The lowest [3,1]S° level of four electrons on a many-valley donor of charge 4: Temple's bound with correlated Gaussians

In an isotropic effective-mass model, four electrons with spin and valley labels are bound to a fixed charge Z = 4. In the continuum and in effective hartree, H = Σᵢ(pᵢ²/2 − 4/rᵢ) + Σᵢ<ⱼ 1/rᵢⱼ. The sector [3,1]S° has an orbital function of Young symmetry [3,1] (three electrons can share an orbital, but not four), L = 0 and odd parity, with multiplets at E₁ ≤ E₂ ≤ …. Enclose E₁.

Bounds and ranges are rounded outwards (lower ends down, upper ends up), with c, η and U − E₁ rounded up, and ρ − U down. The tables' gaps and shares come from the printed numbers.

Without repulsion [3,1]S° begins with 1s2p²3p at −12.8889; 1s2p²4p at −12.5. With hydrogenic orbitals of charge ζ, the repulsion in 1s2p²3p [3,1]S° is, in Slater integrals, 2F⁰(1s,2p) + G¹(1s,2p)/3 + F⁰(1s,3p) + G¹(1s,3p)/3 + F⁰(2p,2p) − F²(2p,2p)/5 + 2F⁰(2p,3p) − 2F²(2p,3p)/5 − G⁰(2p,3p) + G²(2p,3p)/5 ≈ (118/243 + 112/6561 + 1783/16384 + 297/65536 + 93/512 − 9/512 + 0.18789 − 4044/390625 − 0.009909 + 0.002265)ζ ≤ 0.9500ζ. So E₁ ≤ (29/36)(ζ² − 8ζ) + 0.9500ζ, or −9.368 at ζ = 3.41. Temple's inequality needs a proved ρ ≤ E₂ above the trial energy U, and −12.5 falls 3.1 short of this one. Bazley's inequality 1/r₁₂ ≥ P(P r₁₂ P)⁻¹P gives solvable Hamiltonians below H, where P projects on pairs from a set of hydrogenic and compact Slater-type orbitals. All omitted orbitals of each l are lowered to the first of them (marked ≥) and feel no repulsion, so the lowest state that uses one is infinitely degenerate, and caps every bound.
orbitals | states | cap (core + omitted orbitals) | E₁ ≥ | E₂ ≥
no repulsion | – | – | −12.8889 | −12.5
1s, 2p–4p | 9 | [1,1]P° + ≥3d, ≥3d at −11.0142 | −11.0142 | −11.0142
1s, 2p–8p, 3d–4d, 4f + 5 compact | 4767 | [2,1]Pᵉ + ≥9p at −9.9203 | −9.9203 | −9.9203
1s, 2p–10p, 3d–4d, 4f + 5 compact | 7950 | [2,1]Pᵉ + ≥11p at −9.8876 | −9.9148 | −9.8876
1s, 2p–12p, 3d–4d, 4f + 5 compact | 12381 | [2,1]Pᵉ + ≥13p at −9.8688 | −9.9148 | −9.8688
1s, 2p–12p, 3d–4d, 4f + 9 compact | 24984 | [2,1]Pᵉ + ≥13p at −9.8600 | −9.9056 | −9.8600
1s, 2p–12p, 3d–4d, 4f + 14 compact | 47979 | [2,1]Pᵉ + ≥13p at −9.8564 | −9.9020 | −9.8564
Shells beyond n = 12 weren't tried.
We take ρ = −9.8564.

Let ψ be a normalized sum of Gaussians exp(−Σ aᵢⱼ rᵢ·rⱼ) times u·(v × w), with u, v and w linear in the rᵢ, projected on [3,1]S°. Put U = ⟨H⟩, R = (H − U)ψ and σ = ‖R‖. No spectrum lies between E₁ and ρ, so ⟨(H − E₁)(H − ρ)⟩ ≥ 0, which is Temple's E₁ ≥ U − σ²/(ρ − U). Gaussians lack cusps, so it can pay to discount R at high momenta. Inserting a weight 1/(H + c) > 0 replaces σ² by (ρ + c)⟨R,(H + c)⁻¹R⟩. Split H into kinetic and potential energy, T + V. In this sector H ≥ −9.902, so a dilation gives 0.94T + V ≥ −9.902/0.94. Hence H + c ≥ 0.06(T + 4) for c = 10.775 ≥ 0.06 × 4 + 9.902/0.94. As (ρ + c)/0.06 ≤ 15.4, the weighted bound is E₁ ≥ U − 15.4η/(ρ − U), for any η ≥ ⟨R,(T + 4)⁻¹R⟩. In ball arithmetic, with gaps relative to a binding energy of about 0.0922:
Gaussians | U | ρ − U | σ² | Temple | η | weighted | its gap | seconds
1 | −8.51 | not positive | 74.3 | no bound | 1.07 | no bound | – | 0.4
8 | −9.829 | not positive | 36.8 | no bound | 0.0387 | no bound | – | 1.4
30 | −9.8855 | 0.0291 | 13.2 | −464 | 0.00384 | −11.92 | 2200% | 6.1
80 | −9.89091 | 0.0345 | 6.04 | −185 | 7.53×10⁻⁴ | −10.228 | 366% | 23
200 | −9.89182 | 0.0354 | 2.59 | −83.1 | 1.26×10⁻⁴ | −9.9467 | 60% | 130
450 | −9.891956 | 0.0355 | 0.991 | −37.9 | 1.72×10⁻⁵ | −9.89942 | 8.1% | 640

To get η, use 1/(T + 4) ≤ 2.61 Σ t·exp(−tT) over t = 0.1, 0.01, …. For three of the bases, here is ⟨R,exp(−tT)R⟩ with its rounded share of the sum. At all smaller t it's replaced by σ².
t | eight Gaussians | 80 Gaussians | 450 Gaussians
0.1 | 0.0503 (34%) | 8.01×10⁻⁴ (28%) | 1.78×10⁻⁵ (27%)
0.01 | 0.461 (31%) | 0.00994 (34%) | 2.30×10⁻⁴ (35%)
0.001 | 3.11 (21%) | 0.0609 (21%) | 0.00136 (21%)
10⁻⁴ | 16.5 (11%) | 0.292 (10%) | 0.00660 (10%)
10⁻⁵ | – | 1.20 (4.2%) | 0.0279 (4.2%)
10⁻⁶ | – | – | 0.0956 (1.5%)
the rest | 36.8 (2.8%) | 6.04 (2.3%) | 0.991 (1.7%)

The last bound loses 15.4 × 1.72×10⁻⁵/0.0355 = 0.00746, where Temple's loses 0.991/0.0355 = 27.9. Down the ladder the residual's effective kinetic energy σ²/η runs 69, 950, 3400, 8000, 21000, 58000, against ⟨T⟩ ≈ 9.89. The earlier U lie 1.3, 1.6, 1.7, 1.4 and 1.1 times their η above the last U, whereas the bound has to allow for an error of 434η. The weighted bound first beats the comparison's −9.9020 at 450 Gaussians. With ρ = −12.5, −11.0142 or −9.9203 there would be no bound. Choosing the share of T and c afresh, the last gap would be 63% with ρ = −9.8876, 12% with ρ = −9.8688, 9.0% with ρ = −9.8600 and 6.0% if ρ reached −9.8437, a separate upper bound on E₂.

Thus −9.89942 ≤ E₁ ≤ −9.891956, with the lower bound from the weighted column at 450 Gaussians. Only a core of unnatural parity couples with a free electron to S°. The [3,1]S° continuum starts at the lowest [2,1]Pᵉ level of three electrons, which a separate calculation puts in [−9.7999, −9.7997]. So E₁ is bound by 0.0920 to 0.0998. By Eckart, at most (U − E₁)/(ρ − E₁) ≤ 0.00747/0.0430 ≤ 0.18 of ψ's weight is in other levels. Uncertified, ψ has ⟨rᵢ⟩ = 2.964, ⟨rᵢⱼ⟩ = 5.065, ⟨1/rᵢ⟩ = 1.3733 and ⟨1/rᵢⱼ⟩ = 0.3647, so ⟨V⟩ = −16 × 1.3733 + 6 × 0.3647 ≈ −19.78.

The same method at other charges:
Z | ρ without repulsion | ρ with Bazley's | Gaussians | U | η | weighted
6 | −28.125 | −23.818 | 450 | −24.102994 | 1.99×10⁻⁵ | −24.10537
10 | −78.125 | −70.51 | 450 | −71.859517 | 2.46×10⁻⁵ | −71.86200
18 | −253.125 | −238.90 | 450 | −244.704731 | 4.42×10⁻⁵ | −244.70754